Two-electron density-matrix bounds for doublet OsH, (9e, 7o)

The bond length is set to 1.59 Å. H is the Coulomb Hamiltonian of 9 electrons in the 7 natural orbitals of a ²B₁ CASSCF/def2-SVP (core potential on Os) solution, with 4 inner orbitals (2 a₁, 1 b₁, 1 b₂) kept full. This finite model is defined by its integrals in double precision, and its lower bounds say nothing about the continuum.

Orbitals (C2v labels; main atomic weights):
1 (a₁): σ; H 1s 59%, Os 5d 28%
2 (a₁): on Os; Os 5d 58%, Os 6s 40%
3 (b₂), 4 (b₁): Os 5dπ
5 (a₂): Os 5dδ
6 (a₁): on Os; Os 5d 86%, Os 6s 13%
7 (a₁): σ*; H 1s 37%, Os 6s 33%

The determinant Φ with occupations |2221020⟩ and unpaired spins up lies at −90.2828 hartree. E is H's lowest doublet eigenvalue, in millihartree (mEh) from there, and −E will be called the correlation energy. How closely does each positivity condition bound E, and what does it forbid?

Energy bounds are rounded outwards (lower ones down, upper ones up). The gaps and percentages that follow come from the printed numbers, and are rounded down where marked ≥.

⟨H⟩ is linear in the one- and two-electron density matrices (the moments), so its minimum under conditions that every state obeys is a lower bound, here certified in interval arithmetic. The minimizing moments are called the optimum. With annihilators a, occupations n = a†a and their total N, ⟨B†B⟩ ≥ 0 for any linear combination B of monomials aa (D), a†a† (Q) or a†a (G). For aaa (T1) or a†aa (T2), the three-electron terms cancel in ⟨B†B + BB†⟩ ≥ 0. With S_z = S = 1/2, the sum rules are ⟨X(N↑ − 5)⟩ = ⟨X(N↓ − 4)⟩ = ⟨XS₊⟩ = 0 for X = 1 or a†a. They fix 10 ↑↑, 20 ↑↓ and 6 ↓↓ electron pairs, and 1, 6 and 3 hole pairs. The 513 distinct moments fill blocks of these sizes.
operators | A₁ | A₂ | B₁ | B₂
D, Q, ΔS_z = 0 | 19 | 10 | 10 | 10
D, Q, ΔS_z = ±1 | 6 | 5 | 5 | 5
G, ΔS_z = 0 | 38 | 20 | 20 | 20
G, ΔS_z = ±1 | 19 | 10 | 10 | 10
T1, ΔS_z = ±1/2 | 39 | 36 | 36 | 36
T1, ΔS_z = ±3/2 | 5 | 10 | 10 | 10
T2, ΔS_z = ±1/2 | 145 | 115 | 115 | 115
T2, ΔS_z = ±3/2 | 39 | 36 | 36 | 36

H couples Φ by V = 15 mEh to a function with occupations |2121210⟩ that lies Δ = 3 above it, so those two alone reach about Δ/2 − √(V² + Δ²/4) = −14. Full CI (120 ²B₁ functions) gives a state Ψ with the leading weights |2212110⟩ 0.419, |2121210⟩ 0.370, |2221020⟩ 0.143, |2221200⟩ 0.025, |2112120⟩ 0.0099, |0212112⟩ 0.0089 and occupations 1.956, 1.599, 1.555, 1.439, 1.266, 1.138, 0.048. With such a weight, Φ may lie well above the Hartree–Fock determinant, which would make relative gaps look smaller. Another doublet lies only about 3.2 mEh higher, so an optimum may resemble a mixture of states more than Ψ. Ψ proves E ≤ −69.894 and is numerically exact, so a lower bound's gap to that is its own slack. Among cheaper upper bounds, CISD (35 functions) gives −53.0 and CISDT (85 functions) gives −54.4, with excitations counted by orbital occupations.

In the ladder, Pauli caps each spin orbital at one electron. An eigenvalue is the least value of a condition's mean square over B with coefficients of norm 1, and the last column has those below −10⁻⁵ of the next two conditions, at each optimum.
conditions | E ≥ | gap | gap over −E | seconds | eigenvalues
D | −2359 | 2289.106 | 3275% | 0.3 | Q −3.5, G −16
D+Pauli | −1255 | 1185.106 | 1696% | 0.3 | Q −1.0, G −5.4
DQ | −157.5 | 87.606 | 125% | 0.3 | G −0.34, T1 −0.24
DG | −121.8 | 51.906 | 74% | 0.4 | Q −0.41, T1 −0.40
DQG | −91.6 | 21.706 | 31% | 0.5 | T1 −0.022, T2 −0.14
DQG+T1 | −88.73 | 18.836 | 27% | 0.9 | T2 −0.15
DQG+T2 | −70.569 | 0.675 | 0.97% | 5.3 | T1 −0.00027
DQG+T1+T2 | −70.568 | 0.674 | 0.96% | 5.8 | –

D alone lets orbital 5 [Os 5dδ] hold 4.48 electrons, and Pauli closes 48% of the D gap.

The D+Pauli optimum violates Q, for example on orbital 5 [Os 5dδ]. For B = a†₅↑a†₅↓, B†B = (1−n₅↑)(1−n₅↓) = 1 − n₅↑ − n₅↓ + n₅↑n₅↓ has the mean 0.147 in Ψ, but −0.987 in that optimum. In all, Q closes 93% of the D+Pauli gap. Imposing this inequality alone gains next to nothing.

The DQ optimum violates G, for example on orbitals 3, 4 [Os 5dπ], 5 [Os 5dδ] and 6 [on Os]. Take B₁ = a†₄↑a₆↓ and B₂ = a†₃↑a₅↓.
rounded mean of | Ψ | DQ
B₁†B₁ = (1−n₄↑)n₆↓ = n₆↓ − n₄↑n₆↓ | 0.001 | 0.115
B₂†B₂ = (1−n₃↑)n₅↓ = n₅↓ − n₃↑n₅↓ | 0.002 | 0.071
B₁†B₂ = a†₆↓a₄↑a†₃↑a₅↓ = −a†₃↑a†₆↓a₅↓a₄↑ | 0.000 | 0.185
In the last column the cross term's size exceeds the Cauchy–Schwarz limit √(0.115×0.071) = 0.090. For B = B₁ − B₂, ⟨B†B⟩ = 0.115 + 0.071 − 2×0.185 = −0.184, against 0.003 in Ψ. In all, G closes 75% of the DQ gap. Imposing this 2×2 block alone gains next to nothing. All of G on these 4 orbitals gives E ≥ −156.4, or 1.7% of the gain from G.

The DG optimum violates Q, for example on orbitals 3, 4 [Os 5dπ]. Take B₁ = a†₄↑a†₄↓ and B₂ = a†₃↑a†₃↓.
rounded mean of | Ψ | DG
B₁†B₁ = (1−n₄↑)(1−n₄↓) = 1 − n₄↑ − n₄↓ + n₄↑n₄↓ | 0.001 | −0.036
B₂†B₂ = (1−n₃↑)(1−n₃↓) = 1 − n₃↑ − n₃↓ + n₃↑n₃↓ | 0.002 | −0.041
B₁†B₂ = a₄↓a₄↑a†₃↑a†₃↓ = a†₃↑a†₃↓a₄↓a₄↑ | 0.000 | −0.131
The last column's −0.041 for B₂ is already impossible, and the cross term makes it worse. For B = B₁ + B₂, ⟨B†B⟩ = −0.036 − 0.041 − 2×0.131 = −0.339, against 0.003 in Ψ. In all, Q closes 58% of the DG gap. Imposing this 2×2 block alone gives E ≥ −120.1, or 5.6% of the gain from Q. All of Q on these 2 orbitals gives E ≥ −118.4, or 11% of that gain.

The DQG optimum violates T1, for example on orbitals 1 [σ], 2 [on Os] and 7 [σ*]. For B = a₇↓a₂↓a₁↑ (braces are anticommutators), {B†, B} = n₁↑n₂↓n₇↓ + (1−n₁↑)(1−n₂↓)(1−n₇↓) = 1 − n₁↑ − n₂↓ − n₇↓ + n₁↑n₂↓ + n₁↑n₇↓ + n₂↓n₇↓ has the mean 0.002 in Ψ, but −0.006 in that optimum. In all, T1 closes 13% of the DQG gap. Imposing this inequality alone gains next to nothing. All of T1 on these 3 orbitals gives E ≥ −91.4, or 7.0% of the gain from T1.

The DQG optimum violates T2, for example on orbitals 2 [on Os], 3 [Os 5dπ] and 6 [on Os]. For B = a†₆↑a₃↓a₂↓, {B†, B} = n₂↓n₃↓(1−n₆↑) + (1−n₂↓)(1−n₃↓)n₆↑ = n₆↑ + n₂↓n₃↓ − n₂↓n₆↑ − n₃↓n₆↑ has the mean 0.027 in Ψ, but −0.041 in that optimum. In all, T2 closes 97% of the DQG gap. Imposing this inequality alone gains next to nothing. All of T2 on these 3 orbitals gives E ≥ −91.2, or 1.9% of the gain from T2.

T2 closes 96% of the DQG+T1 gap. Its eigenvalue −0.15 at that optimum belongs to B = 0.34 a†₃↓a₆↓a₄↓ + 0.29 a†₂↑a₆↓a₅↑ + 0.28 n₆↓a₅↓ + 0.28 a†₄↓a₃↓a₂↓ + 0.27 n₄↓a₅↓ + …

The optima's moments, here and above, are uncertified. In this selection, n with no arrow counts both spins, and S is an orbital's spin.
rounded mean of | Ψ | DQG+T1+T2 | DQG+T1 | DQG | DQ
n₁ | 1.956 | 1.954 | 1.945 | 1.942 | 1.866
n₂ | 1.599 | 1.580 | 1.471 | 1.479 | 1.395
n₃ | 1.555 | 1.550 | 1.447 | 1.453 | 1.491
n₄ | 1.439 | 1.447 | 1.460 | 1.468 | 1.561
n₅ | 1.266 | 1.260 | 1.298 | 1.294 | 1.313
n₆ | 1.138 | 1.159 | 1.321 | 1.304 | 1.237
n₇ | 0.048 | 0.051 | 0.058 | 0.061 | 0.137
a†₇↑a†₇↓a₁↓a₁↑ | −0.140 | −0.140 | −0.151 | −0.160 | −0.260
a†₆↑a†₆↓a₅↓a₅↑ | 0.062 | 0.063 | 0.019 | 0.002 | 0.075
a†₅↑a†₅↓a₂↓a₂↑ | −0.026 | −0.031 | −0.048 | −0.052 | −0.081
S₂·S₄ | −0.249 | −0.240 | −0.179 | −0.181 | −0.173
S₃·S₆ | −0.232 | −0.228 | −0.165 | −0.168 | −0.186

So −70.568 ≤ E ≤ −69.894. CISD provably holds at least 53.0/91.6 ≥ 57.8% of the correlation energy by DQG, and 53.0/70.568 ≥ 75.1% by DQG+T1+T2.